Sum-rule bounds on the Van Vleck susceptibility of alane

Alane, AlH₃, is trigonal planar, in the yz plane with one bond along z. It has Al–H = 1.59 Å. Ĥ is the Coulomb Hamiltonian of 6 electrons (10 more are frozen) in 6 orbitals: 3a₁′² 2e′⁴ of Hartree–Fock (RHF) in aug-cc-pVDZ, and the 3 virtual combinations spanning their coupled response to a magnetic field along z. Its rounded integrals define a finite-basis problem, not the continuum one. Energies are in Eh, with totals counted from E(RHF) = −243.633 Eh. The Fock levels are 3a₁′ −0.569 (52% on H), 2e′ −0.430 (70% on H), v₁ 0.099, v₂ 0.210 and v₃ 0.783. Percentages are uncertified weights of orbitals on sets of like atoms and, below, of vectors in excitations i → a of the RHF determinant (only the largest are listed).

ψ is the lowest of 52 ¹A₁ states (in C₂v). An excited state n, at ω above it, has strength s = |⟨n|L_z|ψ⟩|², with the electrons' angular momentum taken about the centre of nuclear charge. Bound ξ_zz = ½Σs/ω in atomic units, from the sums m_k = Σsωᵏ, which are expectation values in ψ, and a sharp floor under ω. Bounds are rounded outwards. Widths are taken from the printed bounds; other table entries, intermediate steps and diagnostics use unrounded values.

L_z takes ψ into 43 excited ¹A₂ states, as 61% 2e′ → v₁, 14% 3a₁′ → v₃ and 11% 2e′ → v₃. The lowest (98% 2e′ → v₁) has ω ≥ Δ = 0.282. Both ψ and Δ come from an untimed diagonalization, and are then verified. The sums are m₀ = 4.23351, m₁ = 1.98151, m₂ = 1.35286 and m₃ = 1.20519. Putting every ω at Δ gives Unsöld's ξ_zz ≤ ½m₀/Δ = 2.1168/0.282 ≈ 7.51. The mean is a₁ = m₁/m₀ = 0.46805, so by convexity ξ_zz ≥ 2.1168/0.46805 ≈ 4.52. With the variance b₁² = m₂/m₀ − a₁² ≈ 0.10048, the worst case is a 2×2 matrix with elements a₁, b₁ and a* that has one level at Δ. That needs a* = 0.282 + 0.10048/(0.46805 − 0.282) ≈ 0.8221, so ξ_zz ≤ 2.1168/(0.46805 − 0.10048/0.8221) ≈ 6.13. From m₃ the true element is a₂ ≈ 0.8765, and 2.1168/(0.46805 − 0.10048/0.8765) ≈ 5.989 is a lower bound again. In general the sums through m_2k fix k Lanczos steps, and ξ_zz = ½m₀/(a₁ − b₁²/(a₂ − b₂²/…)). As the derivatives of 1/ω alternate in sign, this is too low when cut off after a_k (Gauss), and too high when closed by the a* that puts a pole at Δ (Radau):
k | a_k | b_k | a* | ξ_zz ≥ | ≤ | width/middle
1 | 0.4681 | 0.3170 | 0.8221 | 4.52 | 6.13 | 30%
2 | 0.8765 | 0.1281 | 0.5834 | 5.989 | 6.055 | 1.1%
3 | 0.7552 | 0.3385 | 0.9490 | 6.0392 | 6.0491 | 0.16%
4 | 1.473 | 0.7327 | 1.306 | 6.0451 | 6.0479 | 0.046%
5 | 1.834 | 0.4334 | 0.6377 | 6.04686 | 6.04732 | 0.0076%

The 5 steps take 0.5 ms. At k = 2, Gauss puts the rounded strengths 3.263 at 0.295 and 0.970 at 1.049, and Radau 3.010 at 0.282, 0.363 at 0.571 and 0.861 at 1.075. The uncertified spectrum's main lines are 3.00 at 0.283 (98% 2e′ → v₁), 0.193 at 0.573 (99% 3a₁′ → v₂) and 0.572 at 1.009 (96% 2e′ → v₃). Radau's pole at Δ gives 88% of its bound, and the real level 88% of ξ_zz. The upper side has 11% of the unrounded slack.

For comparison, coupled Hartree–Fock with all electrons and all of aug-cc-pVDZ gives ξ_zz = 6.36 (uncertified). Adding the diamagnetic term −¼⟨Σ(x² + y²)⟩ = −9.09164 of all electrons to the last row puts the magnetizability along z, in this space and about this origin, in [−3.045, −3.044].

Changing Al–H from 1.59 Å, with new orbitals:
Al–H | Δ | m₀ | a₁ | b₁ | ξ_zz at k = 1 | at k = 5
1.40 Å | 0.294 | 3.866 | 0.4935 | 0.350 | [3.91, 5.40] | [5.32141, 5.32184]
1.90 Å | 0.262 | 4.884 | 0.4299 | 0.277 | [5.68, 7.56] | [7.48459, 7.48504]
2.10 Å | 0.251 | 5.342 | 0.4111 | 0.262 | [6.49, 8.62] | [8.54688, 8.54727]
2.50 Å | 0.236 | 6.396 | 0.3838 | 0.242 | [8.33, 10.99] | [10.9196, 10.9201]

So ξ_zz rises at each step from 1.40 Å to 2.50 Å.